Random springs in a harmonic body-centred tetragonal lattice: the zero-point energy

Atoms of mass 1 on the infinite body-centred tetragonal lattice (square layers, each site above the centre of a square) have one displacement x each. A site has 4 in-plane bonds and 8 interlayer bonds. A bond costs ½K(x_i − x_j)², with K = 2 (in-plane) and 1 (interlayer), and each site has a tether x². Independently, with probability 1/2, each bond has its stiffness multiplied by 4.
Bound the quantum ground-state energy per atom, e, with ħ = 1.

Bounds and ranges, including those in percent, are rounded outwards (lower ends down, upper ends up). Gaps and other percentages come from the printed bounds.

Let ξ = 1 or 4 be the factor on a bond's stiffness, so that ξ_k = ⟨ξᵏ⟩ = 5/2, 17/2, 65/2, 257/2. With D the force-constant matrix in mass-weighted coordinates, e = ½ tr √D per atom. This is 2.09662 to 2.09663 if every ξ = 1, and 4.00287 to 4.00288 if every ξ = 4. It is jointly concave in the ξ's and, as a trace norm, jointly convex in their square roots. By Jensen's inequality, the uniform crystal with ξ = 5/2 gives e ≤ 3.196, and that with ξ = 9/4 = ⟨√ξ⟩² gives e ≥ 3.040. Raising one ξ lowers D^(−1/2), and with it the slope of e in any other, so e is also concave in the probability. Two pure domains thus give e ≥ 1/2 × 2.09662 + 1/2 × 4.00287 ≥ 3.049.

At most μ₀ = 1 mode per atom can have ω > 0. The moments μ_k = tr Dᵏ per atom are sums over closed walks on the springs. Staying on one has the weight K(1/m_i + 1/m_j), and stepping to another at the same atom ±K/m (a tether is a spring with one end fixed). Using one bond j times brings a factor ξ_j:
μ₁ = 2 + 16ξ₁ = 42
μ₂ = 4 + 64ξ₁ + 48ξ₂ + 232ξ₁² = 2022
μ₃ = 8 + 192ξ₁ + 288ξ₂ + 1392ξ₁² + 160ξ₃ + 2064ξ₁ξ₂ + 2928ξ₁³ = 106446
μ₄ = 16 + 512ξ₁ + 1152ξ₂ + 5568ξ₁² + 1280ξ₃ + 16512ξ₁ξ₂ + 23424ξ₁³ + 576ξ₄ + 9088ξ₁ξ₃ + 4536ξ₂² + 53168ξ₁²ξ₂ + 30832ξ₁⁴ = 5973435

Now 2e sums ω over the modes, and μ_k sums ω²ᵏ. By Hölder's inequality, e ≤ ½√(μ₀μ₁) ≤ 3.2404 and e ≥ ½√(μ₁³/μ₂) ≥ 3.0265. Polynomials that are nonnegative for ω ≥ 0 and have no odd power beyond ω, summed over the modes, do better:
(ω − 5)²(ω − 8)²(ω² + 26ω + 209) = ω⁶ − 218ω⁴ + 26601ω² − 175760ω + 334400 ≥ 0, so 351520e ≤ 334400μ₀ + 26601μ₁ − 218μ₂ + μ₃, or e ≤ 3.1785.
ω(ω − 6)²(ω − 8)²(61ω³ + 1708ω² + 17236ω + 65856) = 61ω⁸ − 12776ω⁶ + 1033936ω⁴ − 48798720ω² + 151732224ω ≥ 0, so 303464448e ≥ 48798720μ₁ − 1033936μ₂ + 12776μ₃ − 61μ₄, or e ≥ 3.1453.

Such polynomials with n double roots need the moments up to μ_2n, and the best roots are Gauss nodes. The moments are exact, from an expansion in the fluctuations of ξ with the listed number of terms.
n | μ_2n/μ_(2n−1) | terms | e ≥ | e ≤ | gap/upper bound | seconds from n − 1 to n
2 | 56.1 | 941 | 3.147 | 3.178 | 0.98% | 0.007
3 | 61.1 | 22833 | 3.1645 | 3.1725 | 0.25% | 0.09
4 | 64.4 | 544482 | 3.16876 | 3.17145 | 0.085% | 3
In all, 3.16876 ≤ e ≤ 3.17145.

The random mixture lies 3.90% to 4.00% above two pure domains. At other probabilities, with n = 3:
probability | μ₁ | μ₂ | e ≥ | e ≤ | excess over domains
0.1 | 22.8 | 599.28 | 2.3336 | 2.3401 | 2.0% to 2.4%
0.25 | 30 | 1054.5 | 2.6676 | 2.6757 | 3.6% to 4.0%
0.75 | 54 | 3250.5 | 3.6029 | 3.6102 | 2.1% to 2.4%
0.9 | 61.2 | 4112.88 | 3.8442 | 3.8511 | 0.8% to 1.1%